Closing an energy window from both sides: 9 electrons in 8 orbitals of Cr(CH₂)Cl₄⁻

Cr(CH₂)Cl₄⁻, trigonal bipyramidal at the metal. Bond lengths in Å: Cr–C 1.86. We keep 9 electrons in 8 localized ROHF/def2-SVP orbitals of the doublet, and freeze the other 92. Filled in the mean field: 1 = σ(Cr–C), 2 = d(Cr), 3 = p(Cl7), 4 = pz(Cl5). Half filled: 5 = d′(Cr). Empty: 6 = pz(C), 7 = d′′(Cr), 8 = σ*(Cr–C).

H = Σ h_pq E_pq + ½ Σ (pq|rs)(E_pq E_rs − δ_qr E_ps), where E_pq = a_p†a_q + b_p†b_q, and a and b annihilate up and down electrons. Our bounds are for this finite model, defined by these rounded integrals, with h_pq = h_qp, (pq|rs) = (qp|rs) = (rs|pq) and all others zero. Repulsion integrals under 6 were replaced by their mean field. All energies are in millihartree.
h11 = −3057, h22 = −3584, h33 = −2227, h44 = −2070, h55 = −3555, h66 = −2296, h77 = −3344, h88 = −3190, h12 = −15, h13 = −17, h15 = 1, h16 = −26, h18 = −321, h23 = 7, h24 = −18, h26 = 204, h27 = 15, h34 = 16, h35 = 28, h36 = −36, h37 = −22, h38 = −34, h46 = −7, h47 = −122, h58 = −1, h67 = −37, h68 = 15, h78 = −22
(11|11) = 657, (11|22) = 402, (11|33) = 200, (11|44) = 152, (11|55) = 390, (11|66) = 513, (11|77) = 356, (11|88) = 408, (22|22) = 766, (22|33) = 230, (22|44) = 227, (22|55) = 714, (22|66) = 299, (22|77) = 665, (22|88) = 634, (33|33) = 518, (33|44) = 172, (33|55) = 227, (33|66) = 190, (33|77) = 234, (33|88) = 217, (44|44) = 514, (44|55) = 228, (44|66) = 134, (44|77) = 225, (44|88) = 248, (55|55) = 802, (55|66) = 283, (55|77) = 693, (55|88) = 649, (66|66) = 571, (66|77) = 267, (66|88) = 307, (77|77) = 678, (77|88) = 586, (88|88) = 608
(12|12) = 12, (15|15) = 6, (16|16) = 50, (18|18) = 69, (25|25) = 34, (26|26) = 31, (27|27) = 27, (28|28) = 20, (47|47) = 7, (57|57) = 21, (58|58) = 20, (68|68) = 9, (78|78) = 23
(11|18) = −72, (11|24) = 10, (11|26) = 26, (11|27) = −8, (11|36) = 17, (11|38) = 7, (11|46) = 11, (11|47) = 17, (11|67) = 9, (22|18) = 107, (22|23) = −20, (22|24) = 17, (22|26) = −99, (22|35) = −11, (22|36) = 9, (22|37) = 7, (22|38) = 6, (22|47) = 38, (22|67) = 16, (33|12) = 7, (33|16) = 13, (33|18) = 9, (33|26) = −7, (33|35) = 7, (33|36) = −22, (33|67) = −6, (33|68) = −8, (33|78) = 11, (44|18) = 28, (44|24) = −9, (44|26) = −19, (44|46) = −14, (44|47) = −29, (55|18) = 115, (55|23) = −19, (55|24) = 15, (55|26) = −92, (55|35) = −12, (55|36) = 8, (55|37) = 8, (55|38) = 8, (55|47) = 40, (55|67) = 18, (66|18) = −81, (66|24) = 7, (66|26) = 49, (66|36) = 19, (66|46) = 13, (66|47) = 12, (66|67) = 9, (77|18) = 100, (77|23) = −16, (77|24) = 13, (77|26) = −84, (77|35) = −10, (77|36) = 6, (77|37) = 7, (77|38) = 6, (77|47) = 39, (77|58) = −7, (77|67) = 16, (88|18) = 88, (88|23) = −15, (88|24) = 11, (88|26) = −71, (88|35) = −10, (88|36) = 8, (88|37) = 6, (88|38) = 6, (88|47) = 29, (88|67) = 16
(12|16) = 17, (12|28) = 6, (12|68) = −7, (15|58) = 7, (16|68) = −19, (17|78) = 6, (18|26) = −39, (18|47) = 6, (25|56) = −7, (25|78) = −12, (26|47) = −6, (27|58) = 6, (28|57) = 6

We want a narrow window on the energy E of the lowest doublet. Is the lower bound or the trial state more at fault? The variational 2-RDM (two-electron reduced density matrix) lower bound, or bootstrap, is a semidefinite program. Its unknowns are the one- and two-body moments (expectation values), and it minimizes ⟨H⟩ under conditions that the true state meets. The moments that it finds, the minimizer, need not be those of any state. They can be taken real, and averaged over spin rotations. For an open shell, averaging over rotations makes the program smaller but the bound weaker. We start with the sum rules ⟨N⟩ = 9, ⟨E_pq N⟩ = 9⟨E_pq⟩ and ⟨S²⟩ = ¾, and with ⟨O†O⟩ ≥ 0 for every O that removes two electrons (the P condition), adds two (Q) or moves one (G). At each step we try further conditions, going on to larger ones, up to a limit, if none gains much. We shortlist them by their results, and from that list keep the cheapest that gains at least two thirds as much as the best. We then try some larger trial states, and take the smallest that would gain more than that condition did. As if full CI were out of reach, we allow at most 1999 coefficients.

For orbital 1, say, α1 = a1†a1, β1 = b1†b1, n1 = E11, m1 = 2 − n1, q1 = n1 − 1, S1 is its spin, and s1 projects on single occupation. A configuration lists the number of electrons in each orbital. The upper bound comes from a cheap configuration-interaction (CI) trial state, here CI in the configurations 22221000, 11221101, 02221200, 20221020, 02221002, 20221002, 20221200, 21211110, 21220011 and 21221100, at −14417.149. Its main configurations, with their weights rounded down, are 22221000 91.5%, 11221101 3.6%, 21221100 2.5%, 20221020 1.2%, 02221200 0.42%, 21211110 0.17%. We start from the minimizer's likeliest configuration, and add others, now and later, in order of their gains in perturbation theory. Numbers are computed in floating point unless they are called proved. Proved bounds are rounded outwards. Unproved energies and gains can be off by 1 in their last digit, as we round them so that they add up. Working uses the printed numbers, an expectation value given without working uses the unrounded moments, and a 0 may be a small number rounded.

Step 1. P, Q and G give −14447.228, which leaves a gap of 30.079. We show a few of the moments, rounded, in units of 10⁻⁴. We mostly pick ones that differ a lot from the trial state's, or that a test below depends on.
moment | meaning | trial state | minimizer
m2 | holes in d(Cr) | 938 | 4334
q5 | excess electrons in d′(Cr) | −4 | 562
q5n7 | excess electrons in d′(Cr) times electrons in d′′(Cr) | −4 | −750
S2·S6 | spin correlation of d(Cr) and pz(C) | −413 | −1376
S5·S6 | spin correlation of d′(Cr) and pz(C) | −182 | −1686
E62 | an electron from d(Cr) to pz(C) | 1918 | 3106
E81 | an electron from σ(Cr–C) to σ*(Cr–C) | 421 | 2237
Against the trial state, the minimizer changes the terms of H that move no electrons by +71.34. Among the others, it saves most on moving an electron from σ(Cr–C) to σ*(Cr–C) (−29.87), then an electron from d(Cr) to pz(C) (−29.38).

Erdahl's T1 condition is ⟨O†O + OO†⟩ ≥ 0 for any sum O of products of three annihilators. The three-body terms cancel. T2 is like T1, but for products of a creator followed by two annihilators. The negative eigenvalues of the whole T1 matrix, over spin orbitals, add up to −13209 in those units, with most weight on products of the orbitals 126 (7%), 156 (7%), 557 (6%) and 257 (5%). Those of T2 add up to −49038, led by 6†56 (4%), 6†26 (4%), 6†58 (3%) and 5†16 (3%).

To find the numbered tests, we scan thousands of simple inequalities at the minimizer, and pick a few that it breaks, favouring short ones with a large estimated gain.

(1) X = α5 + β5 + α7 − 1 takes integer values, so X(X − 1) ≥ 0.
⟨½X(X − 1)⟩ = ⟨1 − α5 − β5 − α7 + α5β5 + α5α7 + β5α7⟩ = 10000 − 5281 − 5281 − 1127 + 582 + 497 + 255 = −355, which is impossible. The trial state gives 1.8.

(2) The spin of pz(C) can't pair fully with d(Cr) and d′(Cr) at once. They have spin j ≤ 1, and its product with a spin ½ is at least −(j + 1)/2. So S6·(S2 + S5) ≥ −s6.
⟨s6 + S2·S6 + S5·S6⟩ = 2148 + (−1376) + (−1686) = −914, which is impossible. The trial state gives 50.

Braces limit O to some orbitals. Three sets in braces give the orbitals for each of O's three factors. Doublet or quartet limits O to that spin. We can ask that a few orbitals have a positive reduced density matrix, with only the electron numbers and spins that the other orbitals can complete. Its higher moments are new unknowns, shared with any other condition on those orbitals.
A condition's cost is its number of Lagrange multipliers: one for an equation or inequality, and r(r + 1)/2 for each spin block with r rows, which makes 6304 for P, Q and G. Its least eigenvalue is that of its matrix at the current minimizer, in the moments' units, with a row for each distinct product of operators. Its gain is the rise in the bound when we add it and solve again. A density matrix has a row for each allowed state. Higher moments are chosen to make the least eigenvalue as large as possible, even where kept conditions share them.
To search for good orbitals for a type of condition, we estimate the gains of many choices, solve with up to three of the most promising, and list the best. Other candidates may just take the orbitals of a numbered test. In all we solve with 10 conditions, and list 6.
condition | cost | least eigenvalue | gain
(1) alone | 1 | – | 1.459
density matrix of {2,5,6} | 105 | −29 | 2.246
quartet T2 on {1,2,6,8}†{1,6,8}{5,6,8} | 300 | −285 | 2.457
doublet T1 on {1,5,6}{2,6,8}{4,6,8} | 741 | −290 | 5.091
T2 on {1,6,8}†{1,6}{1,2,6,8} | 786 | −296 | 4.382
T1 on {1,2,6,7,8} | 875 | −294 | 7.790
We keep T1 on {1,2,6,7,8}, and the gap falls to 22.289.

We can also lower the upper bound. The trial state has 20 coefficients, one for each spin-adapted configuration, and we try some with more.
trial state | coefficients | fall in energy
the same CI with 12221001 and 00221202 added | 23 | 3.578
the same CI with 12221001, 00221202, 10221201 and 01221102 added | 27 | 4.194
the same CI with 12221001, 00221202, 10221201, 01221102, 22121100, 22211010, 21121020 and 12121101 added | 38 | 5.026
CISDTQ (up to four electrons moved from 22221000) | 1835 | 6.584
The condition gained more, so the trial state stays.

Step 2. The unit is now 10⁻³.
moment | meaning | trial state | minimizer
m2 | holes in d(Cr) | 94 | 348
S2·S6 | spin correlation of d(Cr) and pz(C) | −41 | −109
S5·S6 | spin correlation of d′(Cr) and pz(C) | −18 | −138
E62 | an electron from d(Cr) to pz(C) | 192 | 322
E81 | an electron from σ(Cr–C) to σ*(Cr–C) | 42 | 216

The negative eigenvalues of T1 add up to −795, led by 257 (9%), 156 (7%), 158 (6%) and 557 (5%). Those of T2 add up to −3098, led by 6†56 (4%), 6†26 (4%), 6†58 (3%) and 5†46 (2%).

(3) While pz(C) holds one electron, the other orbitals have spin 0 or 1, to make ½ in all. Then S6·S = ½(S² + S6² − (S − S6)²) is ¾ or −¼. So S6·S ≥ −¼ s6.
⟨S6·S⟩ = ⟨¾ s6 + S1·S6 + S2·S6 + S3·S6 + S4·S6 + S5·S6 + S6·S7 + S6·S8⟩ = ¾(177) + 15 + (−109) + (−4) + (−1) + (−138) + (−35) + (−21) ≈ −160
⟨¼ s6 + S6·S⟩ = ¼(177) + (−160) ≈ −116, which is impossible. The trial state gives 3.9.

(4) W = 3 S5·S6 + S2·S6 vanishes unless pz(C) has an unpaired electron. If only orbital 5 has one too, W ≥ −9/4, and if only 2 has, W ≥ −¾. If both have, W is 1 in the quartet and −1 ± ½√7 in the doublets. So, rounding down, W ≥ −(19/8) s6.
⟨(19/8) s6 + 3 S5·S6 + S2·S6⟩ = (19/8)(177) + 3(−138) + (−109) ≈ −103, which is impossible. The trial state gives 57.

We solve with 26 conditions, and list 9. From a long list like this one we also drop some at random, but never the best of all.
condition | cost | least eigenvalue | gain
(3) alone | 1 | – | 1.661
(3) for every choice of orbitals | 8 | – | 1.788
density matrix of {2,5,6} | 105 | −2.2 | 1.521
(4) for every choice of orbitals | 336 | – | 0.278
doublet T1 on {1,5,6}{2,6,8}{4,6,8} | 741 | −9.4 | 0.412
T1 on {1,7,8}{2,5,7}{2,5,6,7,8} | 1446 | −36 | 3.407
T1 on {1,2,5,6,7,8} | 2695 | −36 | 3.860
T1 on {1,2,5,6,8}{1,4,5,6,7,8}{2,4,5,6,7,8} | 6735 | −39 | 5.687
T1 on {1,2,4,5,6,7,8} | 6958 | −39 | 5.757
The last addition has cut the gain of doublet T1 on {1,5,6}{2,6,8}{4,6,8} from 5.091 to 0.412. We keep T1 on {1,2,5,6,7,8}, and the gap falls to 18.429.

trial state | coefficients | fall in energy
CI with at most one singly occupied orbital | 280 | −15.540
multireference CISD (up to two electrons moved from 22221000 or 11221101) | 947 | 6.316
multireference CISD (up to two electrons moved from 22221000, 11221101 or 21221100) | 1002 | 6.430
CISDTQ (up to four electrons moved from 22221000) | 1835 | 6.584
We move to multireference CISD (up to two electrons moved from 22221000 or 11221101), at −14423.465, and the gap falls to 12.113.

Step 3.
moment | meaning | trial state | minimizer
m2 | holes in d(Cr) | 146 | 297
n7 | electrons in d′′(Cr) | 36 | 194
S2·S6 | spin correlation of d(Cr) and pz(C) | −71 | −110
S5·S6 | spin correlation of d′(Cr) and pz(C) | −33 | −103
E81 | an electron from σ(Cr–C) to σ*(Cr–C) | 169 | 213
Against the trial state, the minimizer changes the terms of H that move no electrons by +33.99. Among the others, it saves most on moving an electron from σ(Cr–C) to σ*(Cr–C) (−13.97), then an electron from d(Cr) to pz(C) (−11.29).

The negative eigenvalues of T1 add up to −392, led by 126 (5%), 468 (5%), 478 (4%) and 466 (4%). Those of T2 add up to −1802, led by 6†26 (5%), 6†56 (4%), 2†46 (3%) and 6†28 (2%).

(5) W = 2 S2·S6 + S5·S6 vanishes unless pz(C) has an unpaired electron. If only orbital 2 has one too, W ≥ −3/2, and if only 5 has, W ≥ −¾. If both have, W is ¾ in the quartet and −¾ ± ½√3 in the doublets. So, rounding down, W ≥ −(13/8) s6.
⟨(13/8) s6 + 2 S2·S6 + S5·S6⟩ = (13/8)(172) + 2(−110) + (−103) = −43.5, which is impossible. The trial state gives 11.7. Mixing in 43.5/55.2 ≈ 79% of the trial state would repair it, so alone it can close at most that much of the gap.

(6) Let T = S1 + S6, the spin of σ(Cr–C) and pz(C), and R = S − T. They must couple to spin ½, so T·S = ½(S² + T² − R²) is 0 if T² = 0, and otherwise has these ranges: T² = ¾, −¼ to ¾; T² = 2, −½ to 1. So T² + 3 T·S ≥ 0.
⟨T²⟩ = ⟨¾ s1 + ¾ s6 + 2 S1·S6⟩ = ¾(87) + ¾(172) + 2(15) ≈ 224
⟨T·R⟩ = ⟨S1·S2 + S1·S3 + S1·S4 + S1·S5 + S1·S7 + S1·S8 + S2·S6 + S3·S6 + S4·S6 + S5·S6 + S6·S7 + S6·S8⟩ = −21 + 0 + (−3) + (−22) + (−15) + (−61) + (−110) + (−5) + 0 + (−103) + (−44) + (−20) = −404
With T·S = T² + T·R, ⟨T² + 3 T·S⟩ = ⟨4 T² + 3 T·R⟩ = 4(224) + 3(−404) = −316, which is impossible. The trial state gives 63.

We solve with 9 conditions, and list 8.
condition | cost | least eigenvalue | gain
(5) alone | 1 | – | 0.456
(6) for every choice of orbitals | 28 | – | 1.987
density matrix of {2,5,6} | 105 | −1.4 | 0.896
density matrices of {1,2,6,8} and {2,5,6,7} | 1888 | −0.46 | 3.507
doublet T1 on {1,2,6,8}{4,6,7,8}{1,2,4,7,8} | 2211 | −11 | 1.253
T1 on {1,2,4,5,6,7,8} | 6958 | −12 | 1.897
T1 on {1,2,3,4,6,7,8} | 6958 | −13 | 2.519
T1 on {1,2,6,7}{1,2,5,6,7,8}{2,3,4,5,6,7,8} | 9954 | −13 | 2.719
We keep the density matrices of {1,2,6,8} and {2,5,6,7}, and the gap falls to 8.606.

trial state | coefficients | fall in energy
the same CI with 00221022, 21201120 and 00221220 added | 951 | 0.168
multireference CISD (up to two electrons moved from 22221000, 11221101 or 21221100) | 1002 | 0.114
CI with at most three singly occupied orbitals | 1400 | −20.494
CISDTQ (up to four electrons moved from 22221000) | 1835 | 0.268
The condition gained more, so the trial state stays.

Step 4. The unit is now 10⁻⁴.
moment | meaning | trial state | minimizer
m2 | holes in d(Cr) | 1459 | 2488
n7 | electrons in d′′(Cr) | 365 | 1503
S1·S5 | spin correlation of σ(Cr–C) and d′(Cr) | −92 | −241
S1·S7 | spin correlation of σ(Cr–C) and d′′(Cr) | −1 | −163
E81 | an electron from σ(Cr–C) to σ*(Cr–C) | 1692 | 2024

The negative eigenvalues of T1 add up to −2837, led by 468 (9%), 466 (5%), 126 (4%) and 478 (4%). Those of T2 add up to −12511, led by 2†46 (3%), 6†26 (2%), 2†36 (2%) and 6†27 (2%).

(7) While σ(Cr–C) holds one electron, the other orbitals have spin 0 or 1, to make ½ in all. Then S1·S = ½(S² + S1² − (S − S1)²) is ¾ or −¼. So S1·S ≥ −¼ s1.
⟨S1·S⟩ = ⟨¾ s1 + S1·S2 + S1·S3 + S1·S4 + S1·S5 + S1·S6 + S1·S7 + S1·S8⟩ = ¾(867) + (−208) + (−9) + (−40) + (−241) + 150 + (−163) + (−572) ≈ −433
⟨¼ s1 + S1·S⟩ = ¼(867) + (−433) ≈ −216, which is impossible. The trial state gives 89. So alone it can close at most 216/305 ≈ 71% of the gap.

We solve with 9 conditions, and list 7.
condition | cost | least eigenvalue | gain
(7) alone | 1 | – | 0.166
(7) for every choice of orbitals | 8 | – | 0.722
T2 on {1,2,4,6,7}†{2,6}{1,2,4,6,7} | 3870 | −20 | 0.020
T1 on {1,2,3,4,6,7,8} | 6958 | −101 | 1.975
T1 on {1,2,6,7}{1,2,5,6,7,8}{2,3,4,5,6,7,8} | 9954 | −94 | 2.199
quartet T2 on {1,2,3,4,6,8}†{1,3,4,5,6,7,8}{2,3,4,5,6,7,8} | 14196 | −77 | 1.280
all of T1 | 15792 | −110 | 2.638
We keep T1 on {1,2,3,4,6,7,8}, and the gap falls to 6.631.

trial state | coefficients | fall in energy
the same CI with 00221022, 21201120 and 00221220 added | 951 | 0.168
CISDT (up to three electrons moved from 22221000) | 984 | −0.253
multireference CISD (up to two electrons moved from 22221000, 11221101 or 21221100) | 1002 | 0.114
CISDTQ (up to four electrons moved from 22221000) | 1835 | 0.268
The condition gained more, so the trial state stays.

We stop here, at our limit of four steps.

T2′ extends T2 by letting each of its two squares add its own single annihilators, on any of the same orbitals, to O.
These four additions cost 12416. Leaving out each addition in turn would lose 0.000, 1.529, 2.963 and 1.975. So T1 on {1,2,6,7,8} could now be dropped. For comparison, with the last trial state, P, Q and G would leave 8.754 with all of T1 at a cost of 15792, or 2.130 with all of T2′ at a cost of 164856.

For the member of the multiplet with Sz = S, which S₊ annihilates, instead of the average over rotations, P, Q and G alone would cost 18200 and leave an energy gap of 14.706.

For the conditions that we kept, the Lagrange multipliers write H as a constant plus terms with nonnegative expectation values (a sum-of-squares certificate, too long to print). Rounding them and the trial state, checking in exact arithmetic and rounding the result outwards proves −14430.097 ≤ E ≤ −14423.464.
Evaluating the certificate in the trial state shows where the remaining gap is, rounded so as to add up: 0.144 in P, 0.322 in Q, 3.146 in G, 0.905 in T1 on {1,2,5,6,7,8}, 0.999 in the density matrices of {1,2,6,8} and {2,5,6,7} and 1.115 in T1 on {1,2,3,4,6,7,8}. The other condition has under 0.001. Full CI, which is affordable here, gives −14423.745, so 0.280 of the gap is the trial state's own error.